Relaxation rate of a birth–death process with saturable gain

A count n = 0, 1, 2, … rises by one at rate b(n) = 6(n + 1)/(n + 7) (saturable gain) and falls by one at rate d(n) = n (decay). Bound the generator's gap Δ, with no cut-off on n.

Bounds are rounded outwards (lower ones down, upper ones up), and the constant B in Hardy's inequality is rounded up. Percentages come from the printed bounds.

For any observable f, the differences f(n+1) − f(n) decay under a tridiagonal matrix whose row n is −d(n), a(n) = b(n) + d(n+1), −b(n+1). Constants drop out, so its lowest level is Δ. A positive trial vector with successive ratios v(n) gives Chen's Barta-type bound Δ ≥ inf κ(n), κ = a(n) − d(n)/v(n−1) − b(n+1)v(n).
With v = 1, κ = (n² + 15n + 20)/[(n + 7)(n + 8)], and runs 5/14, 0.5, 0.6, 37/55, 8/11, 10/13, …. Its least value is at n = 0, so Δ ≥ 5/14.

From π(n+1)/π(n) = b(n)/d(n+1), the equilibrium π runs 0.290, 0.248, 0.186, 0.124, 0.075, 0.041, 0.020, 0.0094, 0.0040, …, with median 1. Hardy's inequality gives Δ ≥ 1/(4B), where B is the largest product of a tail's probability and the resistance Σ1/(πb) between it and the median. From the unrounded π, the largest on each side are 1/b(0) = 7/6 for n = 0 and 0.2756 × 5.368 for n ≥ 3. So Δ ≥ 1/(4 × 1.48) ≥ 0.168.

To force κ ≥ x, take p(n) = b(n+1)v(n) from the pivots p(n) = a(n) − x − b(n)d(n)/p(n−1):
n | b | d | a | p at x = 0.57, rounded down | at 0.58, up
0 | 6/7 | 0 | 13/7 | 1.287 | 1.278
1 | 1.5 | 1 | 3.5 | 1.764 | 1.747
2 | 2 | 2 | 5 | 2.162 | 2.131
3 | 2.4 | 3 | 6.4 | 2.499 | 2.442
4 | 30/11 | 4 | 85/11 | 2.791 | 2.68
5 | 3 | 5 | 9 | 3.055 | 2.823
6 | 42/13 | 6 | 133/13 | 3.315 | 2.785
7 | 24/7 | 7 | 80/7 | 3.618 | 2.231
8 | 3.6 | 8 | 12.6 | – | −0.889
As p(7) ≥ b(8), continue with v = 1. Then κ(8 + j) − 0.57 ≥ (43j² + 1333j + 6720)/[100(j + 15)(j + 16)] ≥ 0, so Δ ≥ 0.57. The pivot −0.889 shows that a finite block has a level at or below 0.58, so Δ ≤ 0.58.

The same two tests, with x optimized:
pivots kept | tail v | Δ ≥ | Δ ≤ | width over the best upper bound | seconds
2 | 1 | 0.440 | 1.21 | 135% | 0.1
5 | 1 | 0.551 | 0.682 | 23% | 0.1
7 | 1 | 0.5681 | 0.603 | 6.1% | 0.09
9 | 1 | 0.57165 | 0.5786 | 1.2% | 0.1
11 | 1 | 0.572199 | 0.57327 | 0.19% | 0.08
14 | 1 | 0.572269 | 0.572310 | 0.0072% | 0.1
16 | 1 | 0.572271 | 0.572275 | <0.001% | 0.09

So 0.572271 ≤ Δ ≤ 0.572275, a width of under 0.001% of the upper bound. Hardy reaches 29% of that bound, and v = 1 reaches 62%. The test function n has ⟨b⟩/Var n ≈ 1.74/2.98, about 1.02 times that bound (uncertified).